An image state above a dielectric film

A film of thickness d = 10 and permittivity 1.5 lies on a substrate of permittivity 4.5, so v = 0.05/z + 0.12Σ (−0.1)ⁿ⁻¹/(z + 10n) over n ≥ 1. In atomic units H = −½ d²/dz² + V on the continuum z > 0, with a hard wall at 0 and V = −v. Enclose E, the lowest level.

Bounds are rounded outwards (lower ones down, upper ones up), and coefficients so as to raise the parabola. Gaps and percentages come from the printed numbers.

Near 0, v ≈ 0.05/z + 0.01144, and far out v ≈ (7/44)/z − (120/121)/z². Since V ≥ −(7/44)/z, the Coulomb level with no nodes, n = 1, gives E ≥ −(7/44)²/(2·1²) = −49/3872. V is concave in z², so it lies below the parabola −0.00811 + 0.000004867z² that touches at z = 22. Its frequency is ω = √0.000009734, so E ≤ −0.00811 + 1.5ω ≤ −0.00343.

The positive function ψ = z (z + 9.9)^(0.5049) exp(−0.101z) has
  Hψ/ψ = V − 0.0051005 + 0.05/z + 0.1019949/(z + 9.9) + 0.124987995/(z + 9.9)².
Interval arithmetic shows that this exceeds −0.00531 everywhere, so by Barta's theorem E does too.
Some values, each from the unrounded v:
z | z·v | V | parabola | Hψ/ψ
0.5 | 0.0554 | −0.111 | −0.00811 | −0.00502
2 | 0.0690 | −0.0345 | −0.00809 | −0.00514
4 | 0.0824 | −0.0206 | −0.00803 | −0.00522
9 | 0.103 | −0.0115 | −0.00772 | −0.00528
10 | 0.106 | −0.0106 | −0.00762 | −0.00529
20 | 0.124 | −0.00622 | −0.00616 | −0.00527
30 | 0.133 | −0.00445 | −0.00373 | −0.00524
40 | 0.139 | −0.00347 | −3.23e-4 | −0.00522
90 | 0.149 | −0.00166 | 0.0313 | −0.00517

Temple's E ≥ ⟨H⟩ − variance/(ρ − ⟨H⟩) needs a floor ρ under all but one level. Counting nodes in a staircase below V gives ρ = −0.00194. The trial φ = z (1 + 0.06z)exp(−0.11z) has Hφ = z (0.00415 − 0.000363z)exp(−0.11z) + (V + 0.05/z)φ, so ⟨H⟩ ≈ 0.003160 − 0.008424 = −0.005264, the first term being kinetic, with variance 4.35e-8. Subtracting 4.35e-8/0.00332 gives E ≥ −0.005278.

Lehmann's and Ritz's bounds from z (1 + (α − 0.05)z)exp(−αz), with a geometric sequence of α chosen afresh in each row. The moments (uncertified) are Ritz's, and the variance is that of the mixture with the highest Temple bound. Gaps are relative to the binding at the best upper bound.
functions | first α | ratio | ⟨z⟩ | ⟨v⟩ | variance | lower | upper | gap/binding | seconds, given the α
1 | 0.11 | – | 18.0 | 0.00842 | 4.3e-8 | −0.005278 | −0.005264 | 0.0027 | 0.01
2 | 0.11 | 2 | 17.8 | 0.00856 | 8.8e-10 | −0.00526679 | −0.00526653 | 4.9e-5 | 0.01
3 | 0.11 | 1.3 | 17.8 | 0.00856 | 2.2e-10 | −0.005266606 | −0.005266569 | 7.0e-6 | 0.02
5 | 0.08 | 1.3 | 17.8 | 0.00856 | 3.3e-12 | −0.00526659572 | −0.00526659509 | 1.2e-7 | 0.02

So −0.00526659572 ≤ E ≤ −0.00526659509. Half of the variance comes from z < 4.1 with one function, and from z < 19 with 5. Relative to the binding energy, the earlier lower bounds fall short of the best upper one by 140% (Coulomb) and 0.82% (Barta). The state is bound by about 143 meV, 0.94 nm above the wall on average.

Some low levels:
level | parabola | lower | upper
1 | −0.00343 | −0.0052666 | −0.0052665
2 | −0.000899 | −0.0019017 | −0.0019016
3 | −0.000393 | −0.0009831 | −0.0009830
4 | −0.000216 | −0.0006004 | −0.0006003
The first two levels' upper bounds give binding energies in the ratio 2.8, against 4 for 1/z.